Two bosons on a ring with a sideways force

Two bosons (ħ = m = 1) move in the continuum on a ring of circumference 8, with −4 ≤ x ≤ 4, in the potential v(x) = −2 cos(πx/4). They have the Gaussian repulsion w(r) = exp(−r²) along the chord r = (8/π)|sin(πΔx/8)|. E is the lowest level without flux. What does a flux Φ of half a quantum do?

Bounds, including those on w and one-particle levels, are rounded outwards (lower ones down, upper ones up). Tabulated gaps come from the printed numbers.

The lowest one-particle levels are:
Φ | orbital | free wavenumber | energy to first order in v | certified at least
0 | 1 | 0 | 0 + 0 | −1.465
0 | 2, 3 | ±(1/4)π | 0.308 + 0 ± 0 | −0.438, 0.490
0 | 4, 5 | ±(1/2)π | 1.234 + 0 ± 0 | 1.336, 1.836
½ | 1, 2 | ±(1/8)π | 0.077 + 0 ± 1.000 | −1.465, −0.438
Dropping w gives E ≥ −2 × 1.465 = −2.930, and w ≥ w(8/π) ≥ 0.001 raises that to −2.929.

A preliminary trial state gives E ≤ −2.38. Bazley's inequality w ≥ P[P(w + c)⁻¹P]⁻¹P − c holds for any projection P and shift c > 0. If P keeps the orbital products with energy under the cutoff −2.38 + c, all others stay at or above −2.38, and a finite matrix gives the bound. For the orbitals (1,1) alone, ⟨w⟩ ≈ 0.594 would become 1/1.348 − 0.3 ≈ 0.442 at c = 0.3. The cutoff −2.08 keeps one state and gives −2.488. The best trial state's main configurations in the first eight orbitals have these uncertified weights.
orbitals | energy | in that matrix's lowest state | in the best trial state
(1,1) | −2 × 1.465 = −2.930 | 1.0000 | 0.9757
(1,3) | −1.465 + 0.490 = −0.975 | left out | 0.0121
(2,2) | −2 × 0.438 = −0.876 | left out | 0.0106
(2,4) | −0.438 + 1.336 = 0.898 | left out | 0.0006
(3,3) | 2 × 0.490 = 0.980 | left out | 0.0004
(1,5) | −1.465 + 1.836 = 0.371 | left out | 0.0003
all others | – | under 0.0005 | 0.0003

Rayleigh–Ritz gives upper bounds, and gaps are relative to w's effect, 0.548.
c | cutoff | states | lower | upper | gap | time
0.3 | −2.08 | 1 | −2.49 | −2.33 | 29% | 70 ms
2 | −0.38 | 4 | −2.387 | −2.375 | 2.2% | 70 ms
5 | 2.62 | 16 | −2.3823 | −2.3811 | 0.22% | 70 ms
10 | 7.62 | 42 | −2.382007 | −2.381957 | 0.0091% | 80 ms
30 | 27.62 | 149 | −2.3820012 | −2.3820005 | 0.00013% | 0.12 s
So −2.3820012 ≤ E ≤ −2.3820005. Even without w, the enclosures of the orbital energies would leave a gap of 5.3×10⁻⁷. The trial state has ⟨w⟩ ≈ 0.495 and largest natural occupations 1.97566, 0.02268, 0.00160, 0.00005.

The same method encloses the other state.
state | bound without w | main orbitals and weight | lower | upper | minus E
lowest level at Φ = ½ | −2.930 | (1,1), 98% | −2.3819438 | −2.3819431 | [0.0000567, 0.0000581]
The flux raises the ground state by between 0.0000567 and 0.0000581.

Other repulsions give:
w | ground state at Φ = 0 | at Φ = ½ | shift
0.1 exp(−r²) | [−2.87033, −2.87032] | [−2.87031, −2.87030] | [0.00001, 0.00003]
0.25 exp(−r²) | [−2.78344, −2.78343] | [−2.78342, −2.78341] | [0.00001, 0.00003]
0.5 exp(−r²) | [−2.64326, −2.64325] | [−2.64323, −2.64322] | [0.00002, 0.00004]
1.5 exp(−r²) | [−2.14913, −2.14912] | [−2.14902, −2.14901] | [0.00010, 0.00012]